Lower bounds from spin-reflection positivity for a C₁₁H₁₁ radical with one hexagon in the extended Hubbard model

The molecule is C₁₁H₁₁, with the SMILES [CH2]c1ccc(C=C)cc1C=C. Its 11 carbons, numbered in that order, have one π orbital each, and the 11 bonds are 1–2–…–7, 8–9–10–11, 2–9 and 5–8. The Hamiltonian is H = −t Σ hᵢⱼ + U Σ nᵢ↑nᵢ↓ + V Σ (nᵢ − 1)(nⱼ − 1), where hᵢⱼ = Σσ (c†ᵢσ cⱼσ + h.c.) hops along a bond. Here t = 1, U = 4 and V = 1 on the bonds, so energies are in units of t.

E(M) is the lowest energy of this finite lattice model with 11 π electrons and Sᶻ = M, that is, with total spin at least M. We certify these energies and the spin gap.

Bounds are rounded outwards (lower ones down, upper ones up), unless marked ≈. Differences and percentages come from the printed numbers, and errors marked < are rounded up.

Atoms 1, 3, 5, 7, 9 and 11 form one sublattice, against five in the other, and we start from half the difference, M = 1/2. Exchange particles and holes for the down spins, with a sign on one sublattice. A state becomes a 462×462 matrix W, indexed by the occupations a of six up electrons and b of six down holes. H acts as L(W) = TW + WT + D∘W, where T is the spinless hopping, ∘ multiplies entries, and D(a, b) = ½Σᵢⱼ Vᵢⱼ(aᵢ − bᵢ)(aⱼ − bⱼ) with Vᵢᵢ = 4. Moving one electron from atom 1 to 2 costs D = 4 − 1 = 3. The matrix V has no eigenvalue below 1.71, so the cross term −a·Vb is minus a Gram matrix.

Replacing a Hermitian W by |W| can't raise that term and changes no other, so some lowest state has W₀ ⪰ 0 (Lieb). If W ≻ 0 and L(W) ⪰ eW, then E(1/2) tr(W₀W) = tr(W₀L(W)) ≥ e tr(W₀W). This matrix form of Barta's bound needs only 462×462 factorizations for 213,444 amplitudes. The Hückel levels are ±2.2831, ±1.6747, ±1.3436, ±0.8150, ±0.7165 and 0. W = 1 has L(W) = 2T, so the lowest six give e ≈ 2×(−6.8329) = −13.6658. The best determinant found gives −6.29040 and a converged Lanczos vector −7.38895. Errors below are measured from the latter, as shares of the correlation energy between the two, 1.09855.

The matrix exp(−βT) is a projected spin-density-wave state, and multiplying its entries by exp(−gD), a Jastrow factor, keeps it positive. With tr W² = 1 and δ = 10⁻⁷ added to the diagonal, the largest e and the Rayleigh quotient bracket E(1/2) (a dash is below −100):

β | g = 0 | g = 0.05 | g = 0.1 | g = 0.2 | g = 0.3
0.3 | [−9.5, −5.0] | [−9.9, −4.6] | [−10.3, −4.2] | [−11.0, −3.3] | [−11.6, −2.6]
0.5 | [−10.9, −6.2] | [−8.7, −6.0] | [−9.0, −5.7] | [−9.8, −4.8] | [−10.6, −3.9]
0.7 | [−37, −6.55] | [−12.7, −6.65] | [−8.22, −6.54] | [−9.1, −5.8] | [−9.9, −4.9]
1.5 | [–, −5.8] | [−50, −6.58] | [−21, −7.01] | [−9.1, −7.16] | [−9.1, −6.60]
3 | [–, −5.3] | [−68, −6.1] | [−33, −6.73] | [−15.9, −7.20] | [−12.6, −6.90]
10 | [–, −5.1] | [–, −6.0] | [–, −6.61] | [–, −7.12] | [–, −6.89]

The best lower bound here, at β = 0.7 and g = 0.1, errs by 76%, and the best upper bound, at β = 3 and g = 0.2, by 17%. The latter state's own lower bound is worse than that of W = 1. Lanczos vectors grown from W = 1 needn't be positive, so δ is tuned for their lower bounds.

steps | least eigenvalue of W | δ | E(1/2) ≥ | error | E(1/2) ≤ | error
4 | −0.03 | 0.1 | −9.87 | 226% | −6.096 | 118%
8 | −0.009 | 0.1 | −8.93 | 140% | −7.183 | 19%
12 | −0.005 | 0.1 | −10.45 | 279% | −7.356 | 3.0%
16 | −0.003 | 0.03 | −10.00 | 238% | −7.3850 | 0.36%
24 | −7×10⁻⁵ | 0.001 | −7.80 | 37% | −7.38889 | 0.0055%
32 | −7×10⁻⁶ | 10⁻⁴ | −7.57 | 16% | −7.38895 | <0.0010%

After 99 Lanczos steps, W's eigenvalues begin 0.800, 0.266, 0.252, 0.197 and 0.177. With δ = 10⁻⁹ it proves −7.38897 ≤ E(1/2) ≤ −7.38895, in 2.8 s. Other sectors go the same way.

M | size of W | free electrons | E(M) ≥ | E(M) ≤ | E(M) − E(M − 1)
1/2 | 462 | −13.6658 | −7.3890 | −7.3889 | –
3/2 | 330 | −12.2328 | −6.5898 | −6.5897 | [0.7991, 0.7993]
5/2 | 165 | −10.6028 | −5.6863 | −5.6862 | [0.9034, 0.9036]
7/2 | 55 | −7.9156 | −4.2706 | −4.2705 | [1.4156, 1.4158]
9/2 | 11 | −4.5662 | −2.3338 | −2.3337 | [1.9367, 1.9369]
11/2 | 1 | 0.0000 | 0.0000 | 0.0000 | [2.3337, 2.3338]

So the ground state is a doublet, and the lowest state of higher spin is 0.7991 to 0.7993 above it, against 1.4330 for free electrons.